Bazley's bounds for two electrons on a sphere, with truncated Coulomb repulsion

Two electrons on the surface of a sphere in ℝ³ have H = −½(∇₁² + ∇₂²) + V, with V = 30/(1 + r) along the chord r, for unit radius. E is the second level of symmetry ³D°, whose states are functions of r times (x₁y₂ − x₂y₁)(z₁ + z₂) + (x₁z₂ − x₂z₁)(y₁ + y₂).

Bounds are rounded outwards (lower ones down, upper ones up). Gaps come from the printed numbers.

Write the state as f(r) times the free state with orbital momenta 1 and 2. On f, H = 4 + K + V, and means ⟨…⟩ have the weight r³(4 − r²)² on [0, 2]. Here Krᵏ = ¼k(k + 8) rᵏ − k(k + 2) rᵏ⁻², so Kr² = −8 + 5r² and Kr⁴ = −24r² + 12r⁴. ⟨Krᵏ⟩ = 0 and ⟨r⟩ = 128/105 give ⟨r²⟩ = 8/5, ⟨r³⟩ = 512/231, ⟨r⁴⟩ = 16/5, ⟨r⁵⟩ = 2048/429, ⟨r⁶⟩ = 256/35, ⟨r⁷⟩ = 8192/715, ⟨r⁸⟩ = 128/7 and ⟨r⁹⟩ = 32768/1105.

K has eigenfunctions f₀ = 1, f₁ = 1 − (5/8)r² and f₂ = 1 − (3/2)r² + (7/16)r⁴, at 0, 5 and 12, and ⟨f₁²⟩ = ⟨1 − (5/4)r² + (25/64)r⁴⟩ = 1 − 2 + 5/4 = 1/4 and ⟨f₂²⟩ = ⟨1 − 3r² + (25/8)r⁴ − (21/16)r⁶ + (49/256)r⁸⟩ = 1 − 24/5 + 10 − 48/5 + 7/2 = 1/10. If P projects on the first n, Schwarz's inequality gives Bazley's V ≥ P(PV⁻¹P)⁻¹P. K plus this smaller operator is an n × n matrix with all other levels untouched, so its levels are lower bounds. V⁻¹ = (1 + r)/30 needs
⟨f₀|1 + r|f₀⟩ = ⟨1 + r⟩ = 1 + 128/105 = 233/105
⟨f₀|1 + r|f₁⟩ = ⟨1 + r − (5/8)r² − (5/8)r³⟩ = 1 + 128/105 − 1 − 320/231 = −64/385
⟨f₁|1 + r|f₁⟩ = ⟨1 + r − (5/4)r² − (5/4)r³ + (25/64)r⁴ + (25/64)r⁵⟩ = 1611/2860
⟨f₀|1 + r|f₂⟩ = ⟨1 + r − (3/2)r² − (3/2)r³ + (7/16)r⁴ + (7/16)r⁵⟩ = −256/15015
⟨f₁|1 + r|f₂⟩ = ⟨1 + r − (17/8)r² − (17/8)r³ + (11/8)r⁴ + (11/8)r⁵ − (35/128)r⁶ − (35/128)r⁷⟩ = −128/2145
⟨f₂|1 + r|f₂⟩ = ⟨1 + r − 3r² − 3r³ + (25/8)r⁴ + (25/8)r⁵ − (21/16)r⁶ − (21/16)r⁷ + (49/256)r⁸ + (49/256)r⁹⟩ = 5503/24310.
Normalized, V⁻¹ ≈ [[0.07397, −0.01108, −0.001797], [−0.01108, 0.07510, −0.01258], [−0.001797, −0.01258, 0.07546]], which is inverted before rounding.
For n = 2, inverting and adding K gives [[13.825, 2.040], [2.040, 18.616]], with second eigenvalue 16.2205 + √(2.3955² + 2.040²) ≈ 19.367. Merging all its eigenvalues, 13.074 and 19.367, with the untouched 12, 21, … leaves E − 4 ≥ 13.074.
For n = 3, inverting and adding K gives [[13.8598, 2.1608, 0.6904], [2.1608, 19.0341, 2.3913], [0.6904, 2.3913, 25.6679]], with second eigenvalue 18.906 < 21, so E − 4 ≥ 18.906.

Rayleigh–Ritz in the same functions gives upper bounds. Here are the bounds on E − 4, with gaps relative to V's shift of this level, about 13.9.
n | lower | upper | gap
2 | 13.074 | 19.903 | 49%
3 | 18.9062 | 18.9075 | 0.0094%
4 | 18.9062 | 18.9075 | 0.0094%
8 | 18.906834 | 18.906909 | 0.00054%
16 | 18.9068937 | 18.9068961 | 1.7×10⁻⁵%
32 | 18.906895876 | 18.906895925 | 3.5×10⁻⁷%
Inner projections and Rayleigh–Ritz on 8 powers of r, odd ones included (50 ms), give 18.906895883 ≤ E − 4 ≤ 18.906895930. Altogether 22.906895883 ≤ E ≤ 22.906895925.